Handy–Bessis bounds for the well 2x⁴ − 2x³ + 2x² + 0.5x

A particle on the whole line has H = ½p² + V, with V = 2x⁴ − 2x³ + 2x² + 0.5x and ħ = m = 1. Bound the lowest level, E₀.

Bounds, including derived ones, are rounded outwards (lower ones down, upper ones up). Widths come from the printed numbers.

The lowest state has no node, so μₜ = ∫xᵗψ dx are the moments of a positive measure. For a test function h, (H − E)h = R with
  R = −0.5h″ + (2x⁴ − 2x³ + 2x² + 0.5x − E)h.
At E = E₀, ∫Rψ dx = 0. Taking h = xᵗ gives
  2μₜ₊₄ − 2μₜ₊₃ + 2μₜ₊₂ + 0.5μₜ₊₁ − Eμₜ − 0.5t(t − 1)μₜ₋₂ = 0
With μ₀ = 1, in terms of E, μ₁, μ₂ and μ₃,
  μ₄ = 0.5E − 0.25μ₁ − μ₂ + μ₃
  μ₅ = 0.5E − 0.25μ₁ + 0.5Eμ₁ − 1.25μ₂
  μ₆ = 0.5 + 0.5Eμ₁ − 0.25μ₂ + 0.5Eμ₂ − 1.25μ₃
  μ₇ = (8 − 10E + 29μ₁ + 20μ₂ + 8Eμ₂ − 24μ₃ + 8Eμ₃)/16

Their Hankel matrix must be positive. For instance,
  μ₂μ₄ − μ₃² = 0.5Eμ₂ − 0.25μ₁μ₂ − μ₂² + μ₂μ₃ − μ₃² ≥ 0
Where that fails, some h has R > 0, which the integral above forbids at E₀. At E = 0.7,
  h = x⁴ − 3x² + 0.5x + 4
  h″ = 12x² − 6
  R = 2x⁸ − 2x⁷ − 4x⁶ + 7.5x⁵ + 0.3x⁴ − 8.5x³ + 4.35x² + 1.65x + 0.2
R is positive, with minimum 0.077 at x ≈ −0.136. As h > 0 too, the local energy E + R/h exceeds E, and E₀ > 0.7 (Barta).
At E = 1.5,
  h = x⁶ − 6x⁴ + x³ + 14x² − 2x − 10.8
  h″ = 30x⁴ − 72x² + 6x + 28
  R = 2x¹⁰ − 2x⁹ − 10x⁸ + 14.5x⁷ + 12.5x⁶ − 33x⁵ + 4.9x⁴ + 23.1x³ − 7.6x² − 5.4x + 2.2
R is positive, with minimum 0.028 at x ≈ 0.514. Here h changes sign at x ≈ −1.10 and 1.28. Kept only where h < 0, so that hR < 0, the test function is a trial state of energy below E, so E₀ < 1.5.
The table has the best bounds found as more moments are used, each with an exactly checked h. Diagonalization guides the search for E. The interval's width is relative to the first excitation energy, E₁ − E₀ ≈ 2.66.

moments up to | matrix size | E₀ | width | seconds
x⁴ | 3 | ≥ −0.1 | — | 0.02
x⁶ | 4 | ≥ −0.1 | — | 0.02
x⁸ | 5 | ≥ 0.84 | — | 0.02
x¹⁰ | 6 | [0.94, 1.44] | 0.19 | 0.03
x¹² | 7 | [1.10, 1.30] | 0.075 | 0.04
x¹⁴ | 8 | [1.188, 1.28] | 0.035 | 0.04
x¹⁶ | 9 | [1.189, 1.224] | 0.013 | 0.05
x²⁰ | 11 | [1.2124, 1.2160] | 0.0014 | 0.08
x²⁴ | 13 | [1.21431, 1.21479] | 1.8×10⁻⁴ | 0.1
x²⁸ | 15 | [1.214433, 1.214487] | 2.0×10⁻⁵ | 0.2
x³² | 17 | [1.2144454, 1.2144513] | 2.2×10⁻⁶ | 0.2
x⁴⁰ | 21 | [1.21444932, 1.21444940] | 3.0×10⁻⁸ | 0.3

Any positive factor may multiply both the measure and the test function, which changes the recursion. With moments up to x¹², and factors scaled to the diagonalized state's size:

factor | E₀ | width
exp(−0.5x²) | [1.16, 1.230] | 0.026
exp(−1.3x²) | [1.2097, 1.223] | 0.0050
exp(−3x²) | [−0.4, 1.261] | 0.62

With the factor exp(−1.3x²),
  R = −0.5h″ + 2.6xh′ + (2x⁴ − 2x³ − 1.38x² + 0.5x + 1.3 − E)h
  2μₜ₊₄ − 2μₜ₊₃ − 1.38μₜ₊₂ + 0.5μₜ₊₁ + [1.3(2t + 1) − E]μₜ − 0.5t(t − 1)μₜ₋₂ = 0
At E = 1.2,
  h = x⁶ − 2x⁵ − 5x⁴ + 8.6x³ + 3.3x² + 2.6x + 34.8
  h′ = 6x⁵ − 10x⁴ − 20x³ + 25.8x² + 6.6x + 2.6
  h″ = 30x⁴ − 40x³ − 60x² + 51.6x + 6.6
  R = 2x¹⁰ − 6x⁹ − 7.38x⁸ + 30.46x⁷ + 11x⁶ − 41.968x⁵ − 3.354x⁴ + 16.402x³ + 0.766x² − 1.38x + 0.18
R is positive, with minimum 0.031 at x ≈ −0.508. Also h > 0, so E₀ > 1.2.
At E = 1.29,
  h = x⁴ − 1.2x³ − 0.2x² − 0.5x − 5
  h′ = 4x³ − 3.6x² − 0.4x − 0.5
  h″ = 12x² − 7.2x − 0.4
  R = 2x⁸ − 4.4x⁷ + 0.62x⁶ + 1.556x⁵ + 1.086x⁴ + 1.218x³ − 0.392x² − 0.205x + 0.15
R is positive, with minimum 0.063 at x ≈ −0.554. Here h changes sign at x ≈ −1.24 and 2.02, so E₀ < 1.29.

moments up to | E₀ with this factor | width | seconds
x⁴ | ≥ 0.4 | — | 0.01
x⁶ | [1.00, 1.62] | 0.23 | 0.01
x⁸ | [1.07, 1.265] | 0.073 | 0.02
x¹⁰ | [1.202, 1.231] | 0.011 | 0.02
x¹² | [1.2097, 1.223] | 0.0050 | 0.03
x¹⁴ | [1.2127, 1.21484] | 8.0×10⁻⁴ | 0.04
x¹⁶ | [1.21420, 1.21470] | 1.9×10⁻⁴ | 0.04
x²⁰ | [1.214430, 1.2144538] | 8.9×10⁻⁶ | 0.06
x²⁴ | [1.2144483, 1.2144506] | 8.6×10⁻⁷ | 0.08
x²⁸ | [1.21444930, 1.21444942] | 4.5×10⁻⁸ | 0.1

Together, these bounds put E₀ in [1.21444932, 1.21444940].

Perturbation theory about the oscillator 3.38x², whose lowest state is exp(−1.3x²), multiplies that state by 1 + h₁ + h₂ + …, with
  h₁ = (1050x + 441x² + 2600x³ − 1950x⁴)/10140
  h₂ = (−175779000x + 209507310x² − 148328700x³ + 205484253x⁴ − 145103400x⁵ + 116221300x⁶ − 131820000x⁷ + 49432500x⁸)/2673309600
Its partial sums, of the terms as rounded, compare with the best bounds on E₀ as follows.

order | energy term | sum | (sum − nearer bound)/(E₁ − E₀)
0 and 1 | 4247/3380 ≈ 1.2565 | 1.2565 | 0.016
2 | ≈ −0.0784 | 1.1781 | −0.014
3 | ≈ 0.0926 | 1.2707 | 0.021
4 | ≈ −0.1657 | 1.1050 | −0.041
5 | ≈ 0.3664 | 1.4714 | 0.097
6 | ≈ −0.9602 | 0.5112 | −0.26

Let E* be the lowest level for V = 2x⁴ − x³ + 2x² + 0.5x. With test functions exp(−1.3x²) h,
  R = −0.5h″ + 2.6xh′ + (2x⁴ − x³ − 1.38x² + 0.5x + 1.3 − E)h
  2μₜ₊₄ − μₜ₊₃ − 1.38μₜ₊₂ + 0.5μₜ₊₁ + [1.3(2t + 1) − E]μₜ − 0.5t(t − 1)μₜ₋₂ = 0
  μ₄ = −0.65 + 0.5E − 0.25μ₁ + 0.69μ₂ + 0.5μ₃
  μ₅ = −0.325 + 0.25E − 2.075μ₁ + 0.5Eμ₁ + 0.095μ₂ + 0.94μ₃
  μ₆ = (−555 + 2350E − 6050μ₁ + 1250Eμ₁ − 13632μ₂ + 2500Eμ₂ + 2825μ₃)/5000
At E = 1,
  h = x⁴ + 100x² − 50x + 400
  h′ = 4x³ + 200x − 50
  h″ = 12x² + 200
  R = 2x⁸ − x⁷ + 198.62x⁶ − 199.5x⁵ + 722.7x⁴ − 281x³ − 33x² + 55x + 20
R is positive, with minimum 11 at x ≈ −0.213. Also h > 0, so E* > 1.
At E = 1.27,
  h = x⁴ − 0.7x³ − 0.2x² + 0.26x − 5.5
  h′ = 4x³ − 2.1x² − 0.4x + 0.26
  h″ = 12x² − 4.2x − 0.4
  R = 2x⁸ − 2.4x⁷ − 1.08x⁶ + 2.186x⁵ − 0.904x⁴ − 0.4398x³ + 0.674x² + 0.0338x + 0.035
R is positive, with minimum 0.035 at x ≈ −0.0245. Here h changes sign at x ≈ −1.43 and 1.75, so E* < 1.27.
Moments up to x²⁸ put E* in [1.23922859, 1.23922866], and E* − E₀ in [0.02477919, 0.02477934].